Handy–Bessis bounds for the potential 0.5/r − 0.1r² + 0.1r³ (two dimensions, ℓ = 0)

A particle in two dimensions has H = ½p² + V(r), with V = 0.5/r − 0.1r² + 0.1r³ and ħ = m = 1. Its angular momentum is ℓ = 0. Bound the lowest level of this sector, E₀.

Bounds, including derived ones, are rounded outwards (lower ones down, upper ones up). Unless stated otherwise, widths come from the printed numbers.

The reduced radial function u obeys −0.5u″ + Uu = Eu, with U = −0.125r⁻² + 0.5r⁻¹ − 0.1r² + 0.1r³, and vanishes at the origin like √r. The lowest state has no node, so μₜ = ∫rᵗ Gu dr, with G = √r, are the moments of a positive measure. For a test function Gh, (H − E)Gh = GR with
  R = −0.5h″ − 0.5r⁻¹h′ + (0.1r³ − 0.1r² + 0.5r⁻¹ − E)h.
At E = E₀, ∫GRu dr = 0. Taking h = rᵗ gives
  0.1μₜ₊₃ − 0.1μₜ₊₂ − Eμₜ + 0.5μₜ₋₁ − 0.5t²μₜ₋₂ = 0
With μ₀ = 1, in terms of E, μ₁, μ₋₁ and μ₂,
  μ₃ = 10E − 5μ₋₁ + μ₂
  μ₄ = −5 + 10E + 10Eμ₁ + μ₂
  μ₅ = 15 + 10E − 5μ₁ + 10Eμ₁ + μ₂ + 10Eμ₂
  μ₆ = 15 + 10E + 100E² + 40μ₁ + 10Eμ₁ − 50Eμ₋₁ − 4μ₂ + 20Eμ₂

Their Hankel matrix must be positive, also when weighted by r⁻¹. For instance,
  μ₁μ₃ − μ₂² = 10Eμ₁ + μ₁μ₂ − 5μ₁μ₋₁ − μ₂² ≥ 0
  μ₂μ₄ − μ₃² = −100E² − 5μ₂ − 10Eμ₂ + 100Eμ₋₁ + 10Eμ₁μ₂ + 10μ₂μ₋₁ − 25μ₋₁² ≥ 0
Where that fails, some h has R > 0, which the integral above forbids at E₀. At E = 0.2,
  h = r + 10
  h′ = 1
  h″ = 0
  R = 0.1r⁴ + 0.9r³ − r² − 0.2r − 1.5 + 4.5r⁻¹
R is positive for r > 0, with minimum 2.3 at r ≈ 1.30. As h > 0 too, the local energy E + R/h exceeds E, and E₀ > 0.2 (Barta).
At E = 1.02,
  h = r⁵ − 9r⁴ + 23r³ + 0.4r² − 36r − 33
  h′ = 5r⁴ − 36r³ + 69r² + 0.8r − 36
  h″ = 20r³ − 108r² + 138r + 0.8
  R = 0.1r⁸ − r⁷ + 3.2r⁶ − 3.28r⁵ + 6.04r⁴ − 40.16r³ + 86.392r² − 66.58r + 14.86 + 1.5r⁻¹
R is positive for r > 0, with minimum 0.14 at r ≈ 0.722. Here h changes sign at r ≈ 3.12. Kept only where h < 0, so that hR < 0, the test function is a trial state of energy below E, so E₀ < 1.02.
The table has the best bounds found as more moments are used, each with an exactly checked h. Diagonalization guides the search for E. The interval's width is relative to the first excitation energy in this sector, E₁ − E₀ ≈ 1.30.

moments up to | matrix size | E₀ | width | seconds
r⁴ | 3 | ≥ 0.43 | — | 0.03
r⁶ | 4 | ≥ 0.78 | — | 0.04
r⁸ | 5 | [0.79, 1.00] | 0.16 | 0.04
r¹⁰ | 6 | [0.926, 0.991] | 0.050 | 0.05
r¹² | 7 | [0.931, 0.9447] | 0.011 | 0.07
r¹⁴ | 8 | [0.9395, 0.9419] | 0.0018 | 0.08
r¹⁶ | 9 | [0.94024, 0.94063] | 3.0×10⁻⁴ | 0.09
r²⁰ | 11 | [0.9404422, 0.940458] | 1.2×10⁻⁵ | 0.1
r²⁴ | 13 | [0.94044515, 0.94044569] | 4.2×10⁻⁷ | 0.2
r²⁸ | 15 | [0.94044524, 0.94044526] | 1.5×10⁻⁸ | 0.3

With moments up to r¹⁰: leaving out the matrix weighted by r⁻¹ changes the unrounded width by less than 3%. Any positive factor may multiply both the measure and the test function, which changes the recursion. With moments up to r¹⁰, and factors scaled to the diagonalized state's size:

factor | E₀ | width
exp(−0.3r) | [0.928, 0.977] | 0.038
exp(−0.7r) | [0.912, 0.956] | 0.034
exp(−2r) | [0.930, 0.978] | 0.037
exp(−0.08r²) | [0.934, 0.955] | 0.016
exp(−0.2r²) | [0.935, 0.9412] | 0.0048
exp(−0.5r²) | [0.9395, 0.9415] | 0.0015

With the factor exp(−0.5r²),
  R = −0.5h″ + (r − 0.5r⁻¹)h′ + (0.1r³ − 0.6r² + 1 + 0.5r⁻¹ − E)h
  0.1μₜ₊₃ − 0.6μₜ₊₂ + [(t + 1) − E]μₜ + 0.5μₜ₋₁ − 0.5t²μₜ₋₂ = 0
At E = 0.939,
  h = r⁵ + 8.6r³ + 8.8r² + 31.1r + 31.3
  h′ = 5r⁴ + 25.8r² + 17.6r + 31.1
  h″ = 20r³ + 51.6r + 17.6
  R = 0.1r⁸ − 0.6r⁷ + 0.86r⁶ + 0.781r⁵ − 1.67r⁴ − 1.7054r³ + 3.6568r² − 1.3029r − 0.1407 + 0.1r⁻¹
R is positive for r > 0, with minimum 0.0040 at r ≈ 1.36. Also h > 0, so E₀ > 0.939.
At E = 0.942,
  h = r⁷ − 8r⁶ + 18r⁵ − 40r⁴ − 33r³ − 76r² − 234.3r − 232.66
  h′ = 7r⁶ − 48r⁵ + 90r⁴ − 160r³ − 99r² − 152r − 234.3
  h″ = 42r⁵ − 240r⁴ + 360r³ − 480r² − 198r − 152
  R = 0.1r¹⁰ − 1.4r⁹ + 6.6r⁸ − 7.742r⁷ − 27.264r⁶ + 74.744r⁵ + 12.85r⁴ − 228.6r³ + 286.688r² − 137.3894r + 21.35572 + 0.82r⁻¹
R is positive for r > 0, with minimum 0.034 at r ≈ 1.35. Here h changes sign at r ≈ 6.36, so E₀ < 0.942.

moments up to | E₀ with this factor | width | seconds
r⁴ | ≥ −1.31 | — | 0.03
r⁶ | [0.67, 1.26] | 0.45 | 0.04
r⁸ | [0.9395, 0.973] | 0.026 | 0.05
r¹⁰ | [0.9395, 0.9415] | 0.0015 | 0.05
r¹² | [0.94032, 0.940455] | 1.0×10⁻⁴ | 0.07
r¹⁴ | [0.9404435, 0.940452] | 6.5×10⁻⁶ | 0.08
r¹⁶ | [0.94044513, 0.94044559] | 3.5×10⁻⁷ | 0.09
r²⁰ | [0.94044524, 0.94044526] | 1.5×10⁻⁸ | 0.1

Let E* be the lowest level for ℓ = 1. With test functions r^(3/2) exp(−0.5r²) h,
  R = −0.5h″ + (r − 1.5r⁻¹)h′ + (0.1r³ − 0.6r² + 2 + 0.5r⁻¹ − E)h
  0.1μₜ₊₃ − 0.6μₜ₊₂ + [(t + 2) − E]μₜ + 0.5μₜ₋₁ − 0.5t(t + 2)μₜ₋₂ = 0
  μ₃ = −20 + 10E − 5μ₋₁ + 6μ₂
  μ₄ = −125 + 60E − 30μ₁ + 10Eμ₁ − 15μ₋₁ + 36μ₂
  μ₅ = −710 + 360E − 185μ₁ + 60Eμ₁ − 90μ₋₁ + 176μ₂ + 10Eμ₂
At E = 1.302,
  h = r⁵ + 20r⁴ + 150r² + 122r + 472
  h′ = 5r⁴ + 80r³ + 300r + 122
  h″ = 20r³ + 240r² + 300
  R = 0.1r⁸ + 1.4r⁷ − 12r⁶ + 20.698r⁵ + 16.66r⁴ − 33.5r³ − 118.5r² + 282.156r − 209.544 + 53r⁻¹
R is positive for r > 0, with minimum 0.19 at r ≈ 0.766. Also h > 0, so E* > 1.302.
At E = 1.33,
  h = r⁵ − 8r⁴ + 10r³ − 20r² − 20r − 46
  h′ = 5r⁴ − 32r³ + 30r² − 40r − 20
  h″ = 20r³ − 96r² + 60r − 40
  R = 0.1r⁸ − 1.4r⁷ + 5.8r⁶ − 2.33r⁵ − 26.86r⁴ + 22.6r³ + 75.2r² − 118.4r + 39.18 + 7r⁻¹
R is positive for r > 0, with minimum 0.35 at r ≈ 2.14. Here h changes sign at r ≈ 7.06, so E* < 1.33.
Moments up to r²⁰ put E* in [1.30452014, 1.30452015], and E* − E₀ in [0.36407488, 0.36407491].